Densest packings on the three-layer fcc(100) film that avoid given separations

The infinite three-layer fcc(100) film consists of the integer points (x, y, z) with x + y + z even and z = 0, 2 (type A) or 1 (type B), with metric R² = x² + y² + z². Each site has an occupation n = 0 or 1. Pairs fall into symmetry classes, and no two particles may form a pair of an excluded class.

class | R² | example | pairs per site
1 | 2 | (0,0,0) to (1,0,1), A–B | 8/3
1′ | 2 | (0,0,0) to (1,1,0), A–A | 4/3
1″ | 2 | (1,0,1) to (0,1,1), B–B | 2/3
2 | 4 | (0,0,0) to (2,0,0), A–A, Δz = 0 | 4/3

Bound the greatest density θ of this hard-core gas, over all configurations, when the excluded classes are {1}, {1, 1′}, {1, 1′, 1″} or {1, 1′, 1″, 2}.

An inequality that holds in every state of a small cluster can be averaged over all the cluster's symmetry images. That makes it a linear constraint on θ = ⟨n⟩ in any configuration, periodic or not. Below, a, b, c, … are the values on a cluster's sites, in order, and brackets give the classes of their pairs. In terms of the densities on each type of site, θ = (2θ_A + θ_B)/3.

Excluding {1}.
On the pair a (0,0,0), b (1,0,1) [types AB; excluded], ⟨(1−a)(1−b)⟩ = 1 − θ_A − θ_B ≥ 0. Hence θ ≤ 2/3.
With particles on type A and vacancies on type B, θ = 2/3 is attained.

Excluding {1, 1′}.
On (0,0,0), (1,1,0) [types AA; excluded], ⟨(1−a)(1−b)⟩ = 1 − 2θ_A ≥ 0. With the constraints so far, θ ≤ 1/2.
On the equilateral triangle a (0,0,0), b (1,1,0), c (1,0,1) [types AAB; all pairs excluded], only one particle fits, so 1 − 2θ_A − θ_B ≥ 0. With the constraints so far, θ ≤ 1/3.
With vacancies on type A and particles on type B, θ = 1/3 is attained.

Excluding {1, 1′, 1″}. The bound θ ≤ 1/3 still holds.
With particles only where 2x + z ≡ 0 mod 4 (6-site cell), θ = 1/3 is attained.

Excluding {1, 1′, 1″, 2}.
On a (1,−1,0), b (0,0,0), c (2,0,0), d (1,1,0), e (1,0,1) [types AAAAB; all pairs excluded], only one particle fits, so 1 − 4θ_A − θ_B ≥ 0. That gains nothing yet.
On a (1,−1,0), b (0,0,0), c (2,0,0), d (1,1,0), e (0,−1,1), f (−1,0,1), g (1,0,1), k (0,1,1) [types AAAABBBB], add these lines, whose means follow the arrows:
  −(a + d) − 2(b + c) → −6θ_A
  −(e + k) − 2g → −4θ_B
  ce + ck − (af + df) → 0, in a further class 3, with R² = 6
Over 19 allowed states the least sum is −2, so 1 − 3θ_A − 2θ_B ≥ 0. With the constraints so far, θ ≤ 1/5.
With particles only where 2x + y ≡ 0 mod 5 (15-site cell), θ = 1/5 is attained.

excluded classes | sites in the largest cluster that the bound uses | upper bound | packing's density | gap relative to that density
{1} | 2 | 2/3 | 2/3 | 0
{1, 1′} | 3 | 1/3 | 1/3 | 0
{1, 1′, 1″} | 3 | 1/3 | 1/3 | 0
{1, 1′, 1″, 2} | 8 | 1/5 | 1/5 | 0